A lower bound worked in full for cyclic Ge₃⁻, (5e, 4o)

The model geometry is C2v, with these bond lengths in Å: Ge1–Ge2, Ge1–Ge3 2.38; Ge2–Ge3 2.58. H is the Coulomb Hamiltonian of 5 electrons in the 4 natural orbitals of a ²A₁ CASSCF/cc-pVDZ solution, with 46 inner orbitals (20 a₁, 5 a₂, 7 b₁, 14 b₂) kept full.

Orbitals (C2v labels; main atomic weights):
1 (b₂): mixed; Ge2/Ge3 4s 57%, Ge1 4p 30%
2 (b₁): π(Ge–Ge); Ge2/Ge3 4p 69%, Ge1 4p 29%
3 (a₁): σ(Ge2–Ge3); Ge2/Ge3 4p 84%, Ge1 4p 12%
4 (a₂): π*(Ge2–Ge3); Ge2/Ge3 4p 96%

With E_pq = Σ_σ a†_pσ a_qσ, and leaving out the constant energy of the nuclei and inner orbitals, H = Σ h_pq E_pq + ½ Σ (pq|rs)(E_pq E_rs − δ_qr E_ps). The integrals below, rounded to whole millihartrees (mEh), define this finite model, whose lower bounds say nothing about the continuum. Those not related to them by permutation symmetry are zero.
h₁₁ = −1328, h₂₂ = −1067, h₃₃ = −1011, h₄₄ = −924
(11|11) = 296, (22|22) = 258, (33|33) = 262, (44|44) = 269, (11|22) = 253, (11|33) = 254, (11|44) = 262, (22|33) = 232, (22|44) = 251, (33|44) = 240
(12|12) = 20, (13|13) = 42, (14|14) = 39, (23|23) = 9, (24|24) = 62, (34|34) = 10
(12|34) = −9, (13|24) = −34, (14|23) = −5

Enclose its lowest doublet energy E by a trial state and a certificate short enough to check.

Energy bounds are rounded outwards (lower ones down, upper ones up), and floors on eigenvalues and the certificate's constant are rounded down. Gaps come from the printed energies.

The determinant Φ with occupations |2210⟩ has E₀ = 2h₁₁ + 2h₂₂ + h₃₃ + (11|11) + (22|22) + 4(11|22) + 2(11|33) + 2(22|33) − 2(12|12) − (13|13) − (23|23) = −3354. These orthogonal functions have its spin:
E₄₂²Φ/2, with coupling to Φ (24|24) = 62, lies −2h₂₂ + 2h₄₄ − (22|22) + (44|44) − 4(11|22) + 4(11|44) − 2(22|33) + 2(33|44) + 2(12|12) − 2(14|14) + (23|23) − (34|34) = 310 above it
E₃₁E₄₂Φ, with squared norm 2 and coupling to Φ 2(13|24) − (14|23) = −63
E₄₁²Φ/2, with coupling to Φ (14|14) = 39
On Φ and these, H − E₀ has the lower triangle [0; 62, 310; −63, −59, 929; 39, 20, 14, 693]. The coefficients 1, −0.18, 0.06, −0.05 give E ≤ −3354 − 17.1087/1.0421 ≤ −3370.41. Full CI, which is numerically exact, gives E ≤ −3370.656, so the correlation energy E₀ − E is 16.656 mEh.

On 5 electrons, H is a sum over pairs of K = (h + h′)/4 + v, where h and h′ act on the pair's two electrons and v is their repulsion. A doublet has on average 4 singlet and 6 triplet pairs. Each costs at least K's lowest eigenvalue for its spin (the D condition). The normalized pair 11 has 2×(−1328)/4 + 296 = −368.0, and 12 has (−1328 − 1067)/4 + 253 ± 20. Here are K's blocks, as rounded lower triangles, each with a floor on its eigenvalues that was proved by exact elimination.
Singlet 11, 22, 33, 44: [−368.0; 20.0, −275.5; 42.0, 9.0, −243.5; 39.0, 62.0, 10.0, −193.0] ≥ −387.4
Singlet 12, 34: [−325.8; −39.0, −233.8] ≥ −340.2
Singlet 13, 24: [−288.8; −14.0, −184.8] ≥ −290.7
Singlet 14, 23: [−262.0; −43.0, −278.5] ≥ −314.1
Triplet 12, 34: [−365.8; −29.0, −253.8] ≥ −372.9
Triplet 13, 24: [−372.8; −4.0, −308.8] ≥ −373.1
Triplet 14, 23: [−340.0; 25.0, −296.5] ≥ −351.4
So E ≥ −4×387.4 − 6×373.1 = −3788.2, a gap of 2507% of the correlation energy.

Holes give the Q condition. The full shell has the Fock elements F₁₁ = −1328 + 296 + 2×253 − 20 + 2×254 − 42 + 2×262 − 39 = 405, F₂₂ = −1067 + 258 + 2×253 − 20 + 2×232 − 9 + 2×251 − 62 = 572, F₃₃ = −1011 + 262 + 2×254 − 42 + 2×232 − 9 + 2×240 − 10 = 642 and F₄₄ = −924 + 269 + 2×262 − 39 + 2×251 − 62 + 2×240 − 10 = 740, and the energy tr(h + F) = −1971. Its 3 holes have −F for h and the same repulsion, and form 1.5 singlet and 1.5 triplet pairs.
Singlet 11, 22, 33, 44: [−109.0; 20.0, −314.0; 42.0, 9.0, −380.0; 39.0, 62.0, 10.0, −471.0] ≥ −495.1
Singlet 12, 34: [−215.5; −39.0, −441.0] ≥ −447.6
Singlet 13, 24: [−227.5; −14.0, −343.0] ≥ −344.7
Singlet 14, 23: [−271.5; −43.0, −366.0] ≥ −382.7
Triplet 12, 34: [−255.5; −29.0, −461.0] ≥ −465.1
Triplet 13, 24: [−311.5; −4.0, −467.0] ≥ −467.2
Triplet 14, 23: [−349.5; 25.0, −384.0] ≥ −397.2
So E ≥ −1971 − 1.5×495.1 − 1.5×467.2 ≥ −3414.5, a gap of 263%.

Subtracting squares first does better. Let γ_pq = ⟨E_pq⟩ and Γ_pq,rs = Σ_στ ⟨a†_pσ a†_qτ a_sτ a_rσ⟩ = Γ_qp,sr = Γ_rs,pq in a real state, so that ⟨H⟩ = Σ h_pq γ_pq + ½ Σ (pr|qs) Γ_pq,rs. ‖B‖² is ⟨B†B⟩ summed over any spin components, P†_pq = a†_p↑a†_q↓ + a†_q↑a†_p↓ (one term if p = q), and σ_pq = a†_p σ a_q with Pauli's matrices.
s₁ = ‖P†₁₄ + 0.13P†₂₃‖² = 2.0338 − γ₁₁ − 0.0169γ₂₂ − 0.0169γ₃₃ − γ₄₄ + Γ₁₄,₁₄ + Γ₁₄,₄₁ + 0.0169Γ₂₃,₂₃ + 0.0169Γ₂₃,₃₂ + 0.26Γ₁₄,₂₃ + 0.26Γ₁₄,₃₂
s₂ = ‖σ₁₄ − 0.08σ₄₁ + 0.07σ₃₂‖² = 0.0192γ₁₁ + 0.0147γ₂₂ + 3γ₄₄ − 2.0128Γ₁₄,₁₄ − 1.0064Γ₁₄,₄₁ − 0.0098Γ₂₃,₂₃ − 0.0049Γ₂₃,₃₂ + 0.48Γ₁₁,₄₄ − 0.28Γ₁₂,₃₄ − 0.14Γ₁₂,₄₃ + 0.0224Γ₁₃,₂₄ + 0.0112Γ₁₃,₄₂
s₃ = ‖E₂₄ − 0.67E₁₃ + 0.25E₄₂ − 0.14E₃₁‖² = 0.0196γ₁₁ + 0.0625γ₂₂ + 0.4489γ₃₃ + γ₄₄ + 0.4685Γ₁₃,₃₁ + 1.0625Γ₂₄,₄₂ + 0.1876Γ₁₁,₃₃ − 0.615Γ₁₂,₃₄ − 1.41Γ₁₄,₃₂ + 0.5Γ₂₂,₄₄
s₄ = ‖E₁₂ − 0.64E₃₄ + 0.27E₂₁‖² = 0.0729γ₁₁ + γ₂₂ + 0.4096γ₄₄ + 1.0729Γ₁₂,₂₁ + 0.4096Γ₃₄,₄₃ + 0.54Γ₁₁,₂₂ − 0.3456Γ₁₃,₂₄ − 1.28Γ₁₄,₂₃
s₅ = ‖P†₂₂ + 0.22P†₄₄ + 0.12P†₃₃‖² = 1.0628 − γ₂₂ − 0.0144γ₃₃ − 0.0484γ₄₄ + 0.5Γ₂₂,₂₂ + 0.0072Γ₃₃,₃₃ + 0.0242Γ₄₄,₄₄ + 0.12Γ₂₂,₃₃ + 0.22Γ₂₂,₄₄ + 0.0264Γ₃₃,₄₄
s₆ = ‖E₁₃ + 0.64E₂₄ + 0.07E₄₂ − 0.07E₃₁‖² = 0.0049γ₁₁ + 0.0049γ₂₂ + γ₃₃ + 0.4096γ₄₄ + 1.0049Γ₁₃,₃₁ + 0.4145Γ₂₄,₄₂ − 0.14Γ₁₁,₃₃ + 0.0504Γ₁₂,₃₄ + 1.2702Γ₁₄,₃₂ + 0.0896Γ₂₂,₄₄
s₇ = ‖P†₃₃ + 0.72P†₁₁ + 0.06P†₄₄‖² = 1.522 − 0.5184γ₁₁ − γ₃₃ − 0.0036γ₄₄ + 0.2592Γ₁₁,₁₁ + 0.5Γ₃₃,₃₃ + 0.0018Γ₄₄,₄₄ + 0.72Γ₁₁,₃₃ + 0.0432Γ₁₁,₄₄ + 0.06Γ₃₃,₄₄
s₈ = ‖P†₂₃ − 0.13P†₁₄‖² = 2.0338 − 0.0169γ₁₁ − γ₂₂ − γ₃₃ − 0.0169γ₄₄ + 0.0169Γ₁₄,₁₄ + 0.0169Γ₁₄,₄₁ + Γ₂₃,₂₃ + Γ₂₃,₃₂ − 0.26Γ₁₄,₂₃ − 0.26Γ₁₄,₃₂
s₉ = ‖P†₁₃ − 0.58P†₂₄‖² = 2.6728 − γ₁₁ − 0.3364γ₂₂ − γ₃₃ − 0.3364γ₄₄ + Γ₁₃,₁₃ + Γ₁₃,₃₁ + 0.3364Γ₂₄,₂₄ + 0.3364Γ₂₄,₄₂ − 1.16Γ₁₃,₂₄ − 1.16Γ₁₃,₄₂

In ⟨H⟩ − 126s₁ − 69s₂ − 80s₃ − 35s₄ − 62s₅ − 15s₆ − 35s₇ − 24.9s₈ − 6.7s₉, these coefficients change:
constant: −2.0338×126 − 1.0628×62 − 1.522×35 − 2.0338×24.9 − 2.6728×6.7 ≥ −443.98
γ₁₁: −1328 + 126 − 0.0192×69 − 0.0196×80 − 0.0729×35 − 0.0049×15 + 0.5184×35 + 0.0169×24.9 + 6.7 ≈ −1182.25
γ₂₂: −1067 + 0.0169×126 − 0.0147×69 − 0.0625×80 − 35 + 62 − 0.0049×15 + 24.9 + 0.3364×6.7 ≈ −1016.8
γ₃₃: −1011 + 0.0169×126 − 0.4489×80 + 0.0144×62 − 15 + 35 + 24.9 + 6.7 ≈ −992.29
γ₄₄: −924 + 126 − 3×69 − 80 − 0.4096×35 + 0.0484×62 − 0.4096×15 + 0.0036×35 + 0.0169×24.9 + 0.3364×6.7 ≈ −1099.68
Γ₁₁,₁₁: 148 − 0.2592×35 ≈ 138.93
Γ₁₂,₂₁: 20 − 1.0729×35 ≈ −17.55
Γ₁₃,₁₃: 254 − 6.7 = 247.3
Γ₁₃,₃₁: 42 − 0.4685×80 − 1.0049×15 − 6.7 ≈ −17.25
Γ₁₄,₁₄: 262 − 126 + 2.0128×69 − 0.0169×24.9 ≈ 274.46
Γ₁₄,₄₁: 39 − 126 + 1.0064×69 − 0.0169×24.9 ≈ −17.98
Γ₂₂,₂₂: 129 − 0.5×62 = 98
Γ₂₃,₂₃: 232 − 0.0169×126 + 0.0098×69 − 24.9 ≈ 205.65
Γ₂₃,₃₂: 9 − 0.0169×126 + 0.0049×69 − 24.9 ≈ −17.69
Γ₂₄,₂₄: 251 − 0.3364×6.7 ≈ 248.75
Γ₂₄,₄₂: 62 − 1.0625×80 − 0.4145×15 − 0.3364×6.7 ≈ −31.47
Γ₃₃,₃₃: 131 − 0.0072×62 − 0.5×35 ≈ 113.05
Γ₃₄,₄₃: 10 − 0.4096×35 ≈ −4.34
Γ₄₄,₄₄: 134.5 − 0.0242×62 − 0.0018×35 ≈ 132.94
Γ₁₁,₂₂: 20 − 0.54×35 = 1.1
Γ₁₁,₃₃: 42 − 0.1876×80 + 0.14×15 − 0.72×35 ≈ 3.89
Γ₁₁,₄₄: 39 − 0.48×69 − 0.0432×35 ≈ 4.37
Γ₁₂,₃₄: −68 + 0.28×69 + 0.615×80 − 0.0504×15 ≈ −0.24
Γ₁₂,₄₃: −10 + 0.14×69 = −0.34
Γ₁₃,₂₄: −18 − 0.0224×69 + 0.3456×35 + 1.16×6.7 ≈ 0.32
Γ₁₃,₄₂: −10 − 0.0112×69 + 1.16×6.7 ≈ −3
Γ₁₄,₂₃: −18 − 0.26×126 + 1.28×35 + 0.26×24.9 ≈ 0.51
Γ₁₄,₃₂: −68 − 0.26×126 + 1.41×80 − 1.2702×15 + 0.26×24.9 ≈ −0.54
Γ₂₂,₃₃: 9 − 0.12×62 = 1.56
Γ₂₂,₄₄: 62 − 0.5×80 − 0.22×62 − 0.0896×15 ≈ 7.02
Γ₃₃,₄₄: 10 − 0.0264×62 − 0.06×35 ≈ 6.26
Sharing each, unrounded, among its equal moments gives new integrals, and a new K.
Singlet 11, 22, 33, 44: [−313.27; 1.10, −312.40; 3.89, 1.56, −270.04; 4.37, 7.02, 6.26, −283.97] ≥ −314.16
Singlet 12, 34: [−314.32; −0.29, −287.33] ≥ −314.33
Singlet 13, 24: [−313.59; −1.34, −311.85] ≥ −314.32
Singlet 14, 23: [−314.00; −0.01, −314.32] ≥ −314.33
Triplet 12, 34: [−279.21; 0.05, −278.66] ≥ −279.22
Triplet 13, 24: [−279.08; 1.66, −248.90] ≥ −279.18
Triplet 14, 23: [−278.04; 0.53, −278.94] ≥ −279.19
So E ≥ −443.98 − 4×314.33 − 6×279.22 = −3376.62, a gap of 36%, and with the short trial state −3376.62 ≤ E ≤ −3370.41.

What each square buys, with the weights optimized afresh each time:
square | E ≥ with those up to it | E ≥ with all but it
s₁ | −3727 | −3545.3
s₂ | −3669 | −3519.8
s₃ | −3569.2 | −3534.5
s₄ | −3457.0 | −3551.2
s₅ | −3440.6 | −3446.0
s₆ | −3423.8 | −3404.5
s₇ | −3406.4 | −3416.0
s₈ | −3384.6 | −3400.2
s₉ | −3375.9 | −3384.6

A semidefinite program over all squares of aa, a†a† and a†a (DQG) certifies −3371.308 (a gap of 3.9%, in 0.02 s). Adding T1 and T2′, the sums of two squares of cubic operators whose three-electron terms cancel, gives −3370.670 (a gap of 0.084%, in 0.05 s).